Eight spin-polarized electrons on Haldane's sphere at 2l = 26 with V₁ and V₃ repulsion

N = 8 spin-polarized electrons share the 27 orbitals of one Landau level on a sphere, a finite shell with l = 13. That is the value 2l = (7/2) N − 2 of Jain's ν = 2/7 state. With n_m the number of pairs of angular momentum 2l − m (m odd), and Haldane's pseudopotentials V_m as coefficients,
H = n₁ + 0.5 n₃.
Bound the ground-state energy E.

Bounds are rounded outwards (lower ones down, upper ones up). Gaps come from the printed numbers.

The 13 numbers n_m ≥ 0 sum to 28. Spread evenly over the pair states they give 5.94, the mean energy of all 2,220,075 states. The occupations 100000001111000000000011100 of the L_z orbitals give E ≤ 3.05. An unrestricted determinant (0.1 s) gives E ≤ 2.43. The best vector in 46,029 occupation states (3 s) gives E ≤ 1.70. Gaps to the best upper bound are given as shares of the 4.24 gained below that mean.

Minimizing ⟨H⟩ over mean n_m, under conditions that every state obeys, bounds E from below. The rank-k density multipole has the square G_k = 8 + 2 Σ R_k(m) n_m ≥ 0, where the 6j symbol in R_k(m) = 27(−1)^m{13 13 26−m; 13 13 k} makes it a polynomial in x = (26 − m)(27 − m)/364 − 1: R₁ = x, R₂ = (1092 x² + 3 x − 364)/725.
The G_k with k ≤ 16 leave the bound at the trivial 0. So does the full linear program, which leaves a gap of 40%.

For cubic O, O†O + OO† has no three-body part, so it constrains the n_m too. Its positivity for O = a†a†a† (T1: 35 blocks up to 5×5, 90 ms) leaves the bound as it is. Adding O = a†a†a (T2: 39 blocks up to 13×13, 0.2 s) gives 1.10 (gap 14%). In all, 1.10 ≤ E ≤ 1.70, with the lower bound from the run with T2, whose own certificate isn't printed.

The mean n_m for m ≤ 19 at each optimum, and the structure factor from all the unrounded n_m (uncertified):
m | x | spread evenly | linear program | + T1, T2 | best trial
1 | 0.79 | 4.07 | 0 | 0.44 | 0.41
3 | 0.52 | 3.75 | 0 | 1.33 | 2.57
5 | 0.27 | 3.43 | 14.66 | 10.34 | 7.98
7 | 0.04 | 3.11 | 0 | 3.14 | 3.75
9 | −0.16 | 2.79 | 3.07 | 1.47 | 1.98
11 | −0.34 | 2.47 | 0 | 1.23 | 1.52
13 | −0.50 | 2.15 | 0 | 1.34 | 1.61
15 | −0.64 | 1.83 | 5.63 | 2.45 | 2.37
17 | −0.75 | 1.52 | 2.36 | 3.42 | 2.69
19 | −0.85 | 1.20 | 0.50 | 2.20 | 1.91
G_k/8 for k = 1, …, 12, linear program: 0, 0, 0, 1.02, 2.61, 1.24, 0, 0.50, 0.70, 1.57, 2.52, 0.87.
+ T1, T2: 0.01, 0.10, 0.25, 0.89, 2.39, 0.79, 0.51, 0.58, 0.87, 1.56, 1.32, 0.94.
Best trial: 0.01, 0.14, 0.31, 0.96, 1.98, 0.89, 0.73, 0.77, 0.93, 1.22, 1.09, 0.85.

With the same H and other fluxes:
2l | E ≥ | E ≤
24 | 1.81 | 2.38
25 | 1.45 | 1.91
26 | 1.10 | 1.70
27 | 0.78 | 1.45
The cusp E(25) + E(27) − 2E(26) lies between −1.17 and 1.16, which leaves its sign open.